Proving the ground-state spin of a seven-site cluster with nine bonds as a hopping varies

The seven sites have one orbital each, and the nine bonds are 1–2–3–4–5, 1–7, 2–4, 2–5, 2–7 and 4–6. The Hamiltonian is H = −Σ tᵢⱼhᵢⱼ + U Σ nᵢ↑nᵢ↓, where hᵢⱼ = Σσ (c†ᵢσ cⱼσ + h.c.) hops along a bond. The hopping tᵢⱼ is 2 on 3–4 and 4–5, and 1 on the other bonds, with U = 4.

Let H(λ) be this Hamiltonian with the hopping on 4–6 multiplied by λ. E(S) is the finite model's lowest energy with seven electrons and total spin S. Which spin is lowest at each point of 0.6 ≤ λ ≤ 1.6?

Lower bounds are rounded down, intervals where the spin is proved are rounded inwards, and those that contain a crossing outwards. Percentages come from the printed intervals.

Values on a grid prove nothing in between, but each E is a minimum of functions linear in λ, and so is concave. It therefore lies above the chord through any two lower bounds, between their points, and below the straight line ⟨H(λ)⟩ of any one trial state, whose slope is that state's hopping energy on the scaled bonds per unit λ. The lower bounds below come from verified Cholesky factorizations (the numbers of multiplets are 784 for S = 1/2 and 392 for S = 3/2; 0.6 s in all), and the lines from the lowest state at each point, rounded upwards.

λ | E(1/2) ≥ | line above E(1/2) | E(3/2) ≥ | line above E(3/2) | other spins ≥
0.6 | −5.6216 | −5.4552 − 0.277λ | −5.6375 | −5.4524 − 0.3082λ | −4.2798
0.8 | −5.6870 | −5.3847 − 0.3777λ | −5.7103 | −5.3731 − 0.4214λ | −4.3392
0.98 | −5.7929 | −5.0462 − 0.7618λ | −5.7958 | −5.277 − 0.5293λ | −4.4086
1 | −5.8083 | −5.0288 − 0.7793λ | −5.8065 | −5.2648 − 0.5416λ | −4.4172
1.6 | −6.4159 | −4.477 − 1.2117λ | −6.2465 | −4.7637 − 0.9266λ | −4.7723

The lines above E(1/2) from λ = 1 and 1.6 meet at λ ≈ 1.2761, at a height of −6.0233. The nearest rival chord, under E(3/2), is at −6.0090 there and clears both ends too, so S = 1/2 on that whole interval. Between λ = 0.98 and 1, the chord under E(1/2) minus the line −5.277 − 0.5293λ above E(3/2) goes from 0.002814 to −0.0020, which gives S = 3/2 from 0.98 up to 0.9916. Between λ = 1 and 0.98, the chord under E(3/2) minus the line −5.0288 − 0.7793λ above E(1/2) goes from 0.0016 to −0.003286, which gives S = 1/2 from 1 down to 0.994. The points were chosen one at a time, each near the middle of a long stretch that was still open. Using every interval's chords and the lines from its two ends, they decide this much:

point added | proved | share of the range left open
0.6 and 1.6 | S = 3/2 on (0.6, 0.63); S = 1/2 on (1.32, 1.6) | 69%
1 | S = 3/2 on (0.6, 0.69); S = 1/2 on (1, 1.6) | 31%
0.8 | S = 3/2 on (0.6, 0.97); S = 1/2 on (0.995, 1.6) | 2.5%
0.98 | S = 3/2 on (0.6, 0.9916); S = 1/2 on (0.9934, 1.6) | 0.18%

The quartet and the doublet cross somewhere in 0.9916 ≤ λ ≤ 0.9934. At λ = 1 their lines' slopes are −0.5416 and −0.7793, so raising λ favours the doublet.